Ten spin-polarized electrons on Haldane's sphere at 2l = 34 with gate-screened repulsion

N = 10 spin-polarized electrons share the 35 orbitals of one Landau level on a sphere, a finite shell with l = 17. That is one flux quantum above the value 2l = (7/2) N − 2 of Jain's ν = 2/7 state. With n_m the number of pairs of angular momentum 2l − m (m odd), and Haldane's pseudopotentials V_m as coefficients,
H = 0.141 n₁ + 0.0444 n₃ + 0.0235 n₅ + 0.0154 n₇ + 0.0113 n₉ + 0.0089 n₁₁ + 0.0073 n₁₃ + 0.0063 n₁₅ + 0.0055 n₁₇ + 0.005 n₁₉ + 0.0046 n₂₁ + 0.0042 n₂₃ + 0.004 n₂₅ + 0.0038 n₂₇ + 0.0037 n₂₉ + 0.0036 n₃₁ + 0.0036 n₃₃.
These are the rounded values for 1/r − 1/√(r² + 4) (in units of e²/εℓ) in the n = 0 Landau level, with r the chord in magnetic lengths ℓ and radius √17. There is no neutralizing background. Bound the ground-state energy E.

Bounds are rounded outwards (lower ones down, upper ones up), and the certificate's constant down. Gaps come from the printed numbers.

The 17 numbers n_m ≥ 0 sum to 45. Spread evenly over the pair states they give 1.271, the mean energy of all 1.8×10⁸ states. The occupations 10000000111100000000000111100000001 of the L_z orbitals give E ≤ 0.822. An unrestricted determinant (0.3 s) gives E ≤ 0.714. Gaps to the best upper bound are given as shares of the 0.557 gained below that mean.

Minimizing ⟨H⟩ over mean n_m, under conditions that every state obeys, bounds E from below. The rank-k density multipole has the square G_k = 10 + 2 Σ R_k(m) n_m ≥ 0, where the 6j symbol in R_k(m) = 35(−1)^m{17 17 34−m; 17 17 k} makes it a polynomial in x = (34 − m)(35 − m)/612 − 1: R₁ = x, R₂ = (612 x² + x − 204)/407.
With G₁ alone, the minimum 0.394 has n₁₁ = 41 and n₁₃ = 4, where R₁ ≈ −0.098, −0.245 and G₁ = 0. Dually, with rounded multipliers, every V_m ≥ 0.0099 + 0.0109 R₁, and Σ R_k n_m ≥ −5, so E ≥ 45·0.0099 − 5·0.0109 ≥ 0.391.
With G₁ and G₂ alone, the minimum 0.508 has n₇ ≈ 19.80, n₉ ≈ 14.60 and n₃₃ ≈ 10.60, where R₂ ≈ −0.417, −0.495, 0.990 and G₁ = G₂ = 0. Dually, again with rounded multipliers, every V_m ≥ 0.0144 + 0.0197 R₁ + 0.0089 R₂, so E ≥ 45·0.0144 − 5·0.0286 ≥ 0.505.
With G₁, …, G₃ alone, the minimum 0.577 has n₅ ≈ 11.44, n₇ ≈ 14.04, n₁₉ ≈ 6.13 and n₂₁ ≈ 13.38, where R₃ ≈ −0.449, −0.326, 0.353, 0.190 and G₁ = G₂ = G₃ = 0.
With G₁, …, G₄ alone, the minimum 0.582 has n₅ ≈ 13.74, n₇ ≈ 10.00, n₁₇ ≈ 13.43, n₂₃ ≈ 6.35 and n₃₁ ≈ 1.48, where R₄ ≈ −0.167, 0.173, −0.287, −0.282, 0.811 and G₁ = G₂ = G₃ = G₄ = 0.
Each row gives the bound, and the multipole that its minimum violates most, both from unrounded n_m.
conditions | E ≥ | gap | worst multipole | time
G_k, k ≤ 1 | 0.394 | 57% | G₂ = −33 | <1 ms
G_k, k ≤ 2 | 0.508 | 37% | G₃ = −27 | <1 ms
G_k, k ≤ 3 | 0.577 | 25% | G₄ = −5.1 | 2 ms
G_k, k ≤ 4 | 0.582 | 24% | G₂₀ = −3.2 | 2 ms
G_k, k ≤ 5 | 0.582 | 24% | G₂₀ = −3.2 | 2 ms
G_k, k ≤ 6 | 0.582 | 24% | G₂₀ = −3.2 | 3 ms
G_k, k ≤ 8 | 0.582 | 24% | G₂₀ = −3.2 | 3 ms
G_k, k ≤ 10 | 0.582 | 24% | G₂₀ = −3.2 | 4 ms
G_k, k ≤ 12 | 0.582 | 24% | G₂₀ = −3.2 | 7 ms
G_k, k ≤ 16 | 0.582 | 24% | G₂₀ = −3.2 | 10 ms
G_k, k ≤ 20 | 0.582 | 24% | all ≥ 0 | 40 ms
Onsager's choice, subtracting the potential's own multipole expansion, gives −1.674 (gap 429%).

A rounded certificate for the full linear program subtracts
0.0161 G₁ + 0.0116 G₂ + 0.0053 G₃ + 0.0013 G₄
from H, leaving the constant −0.34300 and pair energies ≥ 0.02050. So E ≥ 45·0.02050 − 0.34300 ≥ 0.579. The best trial state's excess of 0.135 over that sits, by unrounded values, in n₁ (37%), n₃ (21%), G₂ (14%), G₃ (12%), G₁ (7%) and G₄ (4%), with the other 5% in smaller terms. The unrounded certificate, which isn't printed, proves the stronger 0.582.

For cubic O, O†O + OO† has no three-body part, so it constrains the n_m too. Its positivity for O = a†a†a† (T1: 47 blocks up to 6×6, 0.1 s) leaves the bound as it is. Adding O = a†a†a (T2: 51 blocks up to 17×17, 0.4 s) gives 0.619 (gap 17%). In all, 0.619 ≤ E ≤ 0.714, with the lower bound from the run with T2, whose own certificate isn't printed.

The mean n_m for m ≤ 19 at each optimum, and the structure factor from all the unrounded n_m (uncertified):
m | x | spread evenly | linear program | + T1, T2 | best trial
1 | 0.83 | 5.07 | 0 | 0.00 | 0.62
3 | 0.62 | 4.76 | 0 | 2.57 | 4.26
5 | 0.42 | 4.46 | 13.68 | 11.18 | 7.40
7 | 0.24 | 4.16 | 10.14 | 5.36 | 6.16
9 | 0.06 | 3.86 | 0 | 2.77 | 3.67
11 | −0.10 | 3.55 | 0 | 2.36 | 2.30
13 | −0.25 | 3.25 | 0 | 2.25 | 2.25
15 | −0.38 | 2.95 | 0 | 2.95 | 2.91
17 | −0.50 | 2.65 | 11.14 | 3.61 | 3.40
19 | −0.61 | 2.34 | 3.93 | 3.54 | 3.32
G_k/10 for k = 1, …, 12, linear program: 0, 0, 0, 0, 2.33, 2.69, 0, 0.10, 1.01, 0.89, 1.29, 1.81.
+ T1, T2: 0.00, 0.03, 0.13, 0.42, 1.72, 1.80, 0.92, 0.69, 0.69, 0.88, 1.21, 1.29.
Best trial: 0.06, 0.16, 0.30, 0.46, 1.55, 1.42, 0.85, 0.92, 0.95, 0.97, 0.95, 0.93.

Adding ⟨H⟩ ≤ 0.714 and extremizing each quantity proves that every ground state has ⟨n₁⟩ ≤ 1.37, ⟨n₃⟩ ≤ 10.03, 0.81 ≤ ⟨G₅⟩ ≤ 26.64 and G₁ ≤ 4.83. As L(L + 1) = 306 G₁, its angular momentum is L ≤ 37, out of a possible 125.